A waveguide of width 2 with two bulges

x | 0 | 2 | 8 | 10 | 13 | 19 | 20
ceiling | 2 | 1 | 4 | 1 | 0 | 2 | 0
floor | 0 | −1 | 0 | −1 | −2 | −1 | −2

Two hard walls run straight between these heights, and level beyond them. Bound the eigenvalues λₙ of −∇² below the continuum.

Bounds are rounded outwards (lower ones down, upper ones up), and all levels with the potential V are rounded down. Gaps and percentages come from the printed numbers, and those over 300% keep two significant digits.

The continuum's edge is π²/4 = 2.467401. A cross-section of width w costs at least V = π²/w², so the lowest level of −f″ + Vf is a lower bound. Trial states f(x) times the local transverse ground state instead see W = V + (π²(a² + ab + b²)/3 + (a − b)²/4)/w², where a and b are the floor's and ceiling's slopes. So every level of −f″ + Wf is an upper bound (Born–Huang).

x | w | a, b | Ww²
0 to 2 | 2 | −1/2, −1/2 | 5π²/4 = 12.34
2 to 8 | 2 to 4 | 1/6, 1/2 | 121π²/108 + 1/36 = 11.09
8 to 10 | 4 to 2 | −1/2, −3/2 | 25π²/12 + 1/4 = 20.81
10 to 13 | 2 | −1/3, −1/3 | 10π²/9 = 10.97
13 to 19 | 2 to 3 | 1/6, 1/3 | 115π²/108 + 1/144 = 10.52
19 to 20 | 3 to 2 | −1, −2 | 10π²/3 + 1/4 = 33.15

At the energy edge − κ², the solution that decays on the left starts with f′/f = κ. By Sturm, a level lies lower exactly if f has a node or ends with f′/f < −κ. In unit steps, integrate with each step's least V at κ = 1.3, and with its largest W at κ = 1. The integration carries unrounded values.

to x | w there | least V | f′/f | largest W | f′/f
1 | 2 | 2.467 | 1.300 | 3.084 | 1.248
2 | 2 | 2.467 | 1.300 | 3.084 | 1.270
3 | 7/3 | 1.813 | 1.050 | 2.771 | 1.154
4 | 8/3 | 1.388 | 0.831 | 2.036 | 0.828
5 | 3 | 1.097 | 0.639 | 1.559 | 0.508
6 | 10/3 | 0.888 | 0.462 | 1.232 | 0.162
7 | 11/3 | 0.734 | 0.284 | 0.998 | −0.333
8 | 4 | 0.617 | 0.088 | 0.825 | −2.037
9 | 3 | 0.617 | −0.075 | 2.312 | node
10 | 2 | 1.097 | 0.230 | 5.203 | –
11 | 2 | 2.467 | 1.172 | 2.742 | –
12 | 2 | 2.467 | 1.290 | 2.742 | –
13 | 2 | 2.467 | 1.299 | 2.742 | –
14 | 13/6 | 2.102 | 1.165 | 2.629 | –
15 | 7/3 | 1.813 | 1.036 | 2.240 | –
16 | 5/2 | 1.579 | 0.917 | 1.932 | –
17 | 8/3 | 1.388 | 0.808 | 1.683 | –
18 | 17/6 | 1.229 | 0.705 | 1.479 | –
19 | 3 | 1.097 | 0.607 | 1.310 | –
20 | 2 | 1.097 | 0.578 | 8.287 | –

The first ends above −1.3 with no node, so no level is below 0.7774. The second has a node, so λ₁ ≤ 1.468. These and finer steps give these levels, where with V only the first is a bound:

step | levels with V | with W
1 | 0.9097, 1.432, 1.459, 1.982, 2.034, 2.4547 | 1.389, 1.931, 2.221
1/4 | 0.9839, 1.518, 1.579, 2.095, 2.179 | 1.266, 1.821, 2.021
1/32 | 1.009, 1.547, 1.619, 2.132, 2.227 | 1.236, 1.793, 1.972

Cutting off a lead 1.5 widths down with a Robin wall of coefficient κ leaves a tail that costs at least its threshold minus κ². So λₙ is at least the smaller of that and the cut region's n-th level, which finite elements bound by Lehmann–Goerisch. The same functions, with tails that decay at the rate κ, give upper bounds. Binding is the edge minus the upper bound.

n | κ | lower | upper | binding/edge | gap/binding
1 | 1.139 | 1.16854 | 1.16855 | 52.6% | 0.00077%
2 | 0.8516 | 1.74188 | 1.74189 | 29.4% | 0.0014%
3 | 0.7806 | 1.85779 | 1.85780 | 24.7% | 0.0016%
4 | 0.2691 | 2.39493 | 2.39495 | 2.94% | 0.028%

Neumann cuts at x = 0 and 20 leave level 5 at or above 2.538, so exactly four levels lie below the edge. Of the binding energies of the first four, in steps of 1/32, V gives 112%, 127%, 139% and 460%, and W gives 95%, 93%, 81% and nothing. The stepped V also has one spurious level.